Extinction rate of an epidemic with a latent stage

Each site of an infinite chain is empty (0) or holds a particle (exposed, E, or infectious, I). Strings of adjacent sites change as follows:
I → 0 at rate 1
E → I at rate 0.5
I0 → IE and 0I → EI at rate 0.5 each
II → 00 at rate 0.25
Bound the gap α above the empty state: the supremum of the rates at which the mean particle number decays exponentially from every finite start.

Bounds are rounded outwards (lower ones down, upper ones up). The percentage width comes from the printed bounds.

Let [w] count the occurrences of a pattern w, with * for any site, and let a prime denote the expected rate of change. Empty sites can be eliminated, as in [E0] = [E] − [EE] − [EI]. Then
[E]′ = −0.5[E] + [I] − 0.5[EI] − 0.5[IE] − [II]
[I]′ = 0.5[E] − [I] − 0.5[II]
[EE]′ = −[EE] + 0.5[E*I] − 0.5[EEI] − 0.5[EII] + 0.5[I*E] − 0.5[IEE] − 0.5[IIE]
[EI]′ = 0.5[I] + 0.5[EE] − 2[EI] − 0.5[II] − 0.25[EII] + 0.5[I*I] − 0.5[IEI] − 0.5[III]
[IE]′ = 0.5[I] + 0.5[EE] − 2[IE] − 0.5[II] + 0.5[I*I] − 0.5[IEI] − 0.25[IIE] − 0.5[III]
[II]′ = 0.5[EI] + 0.5[IE] − 2.25[II] − 0.5[III]

Lower bounds. These equations need not close. It is enough to find a combination F, at least a multiple of the particle number, with F′ ≤ −γF in every finite configuration; then α ≥ γ.
- F = [E] + [I] has F′ = −0.5[EI] − 0.5[IE] − 1.5[II]. On the configurations E, I, EE, EI, IE, II, −F′/F is 0, 0, 0, 0.25, 0.25, 0.75. In general −F′ = 0.5[EI] + 0.5[IE] + 1.5[II] ≥ 0, which does not show decay.
- F = 100[E] + 73[I] − 43[EE] − 37[EI] − 37[IE] − 38[II] = 57[E] + 35[I] + 37[0E] + 38[0I] + 6[E0] + 7[EI] has F′ = −13.5[E] − 10[I] + 6[EE] + 5[EI] + 5[IE] − 14[II] − 21.5[E*I] + 21.5[EEI] + 30.75[EII] − 21.5[I*E] − 37[I*I] + 21.5[IEE] + 37[IEI] + 30.75[IIE] + 56[III]. On the configurations E, I, EE, EI, IE, II, −F′/F is 0.14, 0.14, 0.13, 0.14, 0.14, 0.31. In general −F′ − 0.13F = 0.09[E] + 0.45[I] + 0.19[0E] + 0.06[0I] + 0.22[E0] + 0.09[EI] + 9.75[0II] + 21.5[E0I] + 0.5[EII] + 21.5[I0E] + 37[I0I] + 9.25[II0] ≥ 0, so α ≥ 0.13.

Upper bounds. Ending the process once its particles span more than 2 sites only speeds the decay. The shapes E, I, EE, EI, IE, II then have the generator G = [[−0.5,0.5,0,0,0,0], [0,−2,0,0.5,0.5,0], [0,0,−1,0.5,0.5,0], [1,0,0,−2,0,0.5], [1,0,0,0,−2,0.5], [0,2,0,0,0,−3.25]]. The vector f = (54, 21, 52, 36, 36, 14) has −Gf = (16.5, 6, 16, 11, 11, 3.5) ≤ 0.308f, so α ≤ 0.308. Widths 1, 2, 3, 5, 7 with f optimized give 0.500, 0.304, 0.220, 0.171, 0.1588 (the last in 2 s).

An F with F′ ≥ −γF likewise gives α ≤ γ. Linear programs over the patterns up to each length, verified in integers, give:
length | α ≥ | α ≤ | seconds
1 | none | 1.50 | 0.2
2 | 0.135 | 0.255 | 0.2
3 | 0.1509 | 0.190 | 0.3
4 | 0.1541 | 0.170 | 0.7
5 | 0.1547 | 0.1620 | 8

So 0.1547 ≤ α ≤ 0.1588, a width of 2.6% of the upper bound. Of the lengths tried, 2 is the first to prove exponential extinction.